(s + d)⊗h pseudo-Jahn–Teller model with a state-dependent frequency: lowest level of a sector

A level |s⟩ (σz = −1) and five degenerate levels |i⟩ (σz = +1) are mixed by five degenerate vibrations aᵢ. Their number of quanta, N = Σaᵢ†aᵢ, has no cut-off, and in units of one quantum
H = N + σz − 0.25σzN + 0.2Σᵢ(|s⟩⟨i| + |i⟩⟨s|)(aᵢ + aᵢ†).
Enclose the lowest energy E among the states that H connects to |s⟩ with no quanta.

Bounds are rounded outwards (lower ones down, upper ones up). Gaps, misses and percentage errors come from the printed numbers.

Rotations and reflections leave one state for each N: (Σaᵢ†²)ʲ on the starting state for N = 2j, and Σaᵢ†|i⟩⟨s| on that for N = 2j+1. Raising an |s⟩ state gives Σaᵢaᵢ† = N + 5 as the squared norm, and lowering it gives N. In this chain d(n) = ⟨n|H|n⟩ and β(n) = ⟨n−1|H|n⟩², counting sites from 0.
d(2j) = 2j − 1 + 0.25(2j) = 2.5j − 1, β(2j) = 0.04(2j).
d(2j+1) = (2j+1) + 1 − 0.25(2j+1) = 1.5j + 1.75, β(2j+1) = 0.04(2j+5).
Thus d = −1, 1.75, 1.5, 3.25, 4, 4.75, 6.5, 6.25, … and β = 0, 0.2, 0.08, 0.28, 0.16, 0.36, 0.24, 0.44, ….

For any weight q > 0, a link can lower the energy by at most qψ(n)² + (β/q)ψ(n−1)², by a completed square. So H ≥ diag R, with R(n) = d(n) − q(n) − β(n+1)/q(n+1) and q(0) = 0. The weights q(2j) = 0.5(2j) and q(2j+1) = 0.5(2j+5) give
R(2j) = 2.5j − 1 − 0.5(2j) − 0.08 = 1.5j − 1.08,
R(2j+1) = 1.5j + 1.75 − 0.5(2j+5) − 0.08 = 0.5j − 0.83.
So R = −1.08, −0.83, 0.42, −0.33, 1.92, … and E ≥ R(0) = −1.08.

Now keep sites 0 to 3 exact. For the tail, q(2j) = 2j and q(2j+1) = 0.5(2j+5) give
R(2j) = 2.5j − 1 − 2j − 0.08 = 0.5j − 1.08,
R(2j+1) = 1.5j + 1.75 − 0.5(2j+5) − 0.04 = 0.5j − 0.79.
Beyond site 3, R(n) ≥ R(4) = −0.08 ≥ x = −1.0718, so there the pivots of H − x, eliminated inwards by p(n) = d(n) − x − β(n+1)/p(n+1), are at least q(n). From q(4) = 4, rounding down:
p(3): 4.3218 − 0.16/4 → 4.2818
p(2): 2.5718 − 0.28/4.2818 → 2.5064
p(1): 2.8218 − 0.08/2.5064 → 2.7898
p(0): 0.0718 − 0.2/2.7898 → 0.0001
All are positive, so E ≥ −1.0718. The state ψ = (50, −8, 1) has Σψ² = 2565 and Σdψ² = −2500 + 112 + 1.5 = −2386.5, and the links subtract 2(400√0.2 + 8√0.08) ≥ 362.29, so ⟨H⟩ ≤ (−2386.5 − 362.29)/2565 ≤ −1.0716.

The coupling lowers the level by S = d(0) − E ≈ 0.0717. Each row is a separate certificate, whose pivots keep more digits than the worked ones.
last site kept | lower (pivots) | upper (chain cut there) | gap/S | time
1 | −1.07190 | −1.07089 | 0.014 | 2 ms
2 | −1.071696 | −1.071670 | 3.6e-4 | 3 ms
3 | −1.07169048 | −1.07169028 | 2.8e-6 | 3 ms
4 | −1.0716904371 | −1.0716904346 | 3.5e-8 | 3 ms

The bound −1.08 misses by 12% of S, of which 81% is ⟨R⟩ − R(0) and 19% the dropped squares. Uncertified, ⟨N⟩ ≈ 0.0257 and ⟨σz⟩ ≈ −0.950.

Second-order perturbation theory about site 0 gives −1 − 0.2/2.75 ≈ −1.07273, which is too low by 1.4% of S. Fourth order adds (0.2/2.75²)(0.2/2.75 − 0.08/2.5) ≈ 0.00108, and the sum, −1.07165, is too high by 0.056% of S.

With the couplings scaled by λ, new round weights, and the miss and S taken from each row's upper bound:
λ | bound from the least R | E | its miss/S
0.25 | −1.005000 | [−1.004542, −1.004541] | 10%
0.5 | −1.02000 | [−1.01812, −1.01811] | 10%
1.5 | −1.1800 | [−1.1587, −1.1586] | 13%
2 | −1.3200 | [−1.2760, −1.2759] | 16%
3 | −1.6000 | [−1.5892, −1.5891] | 1.9%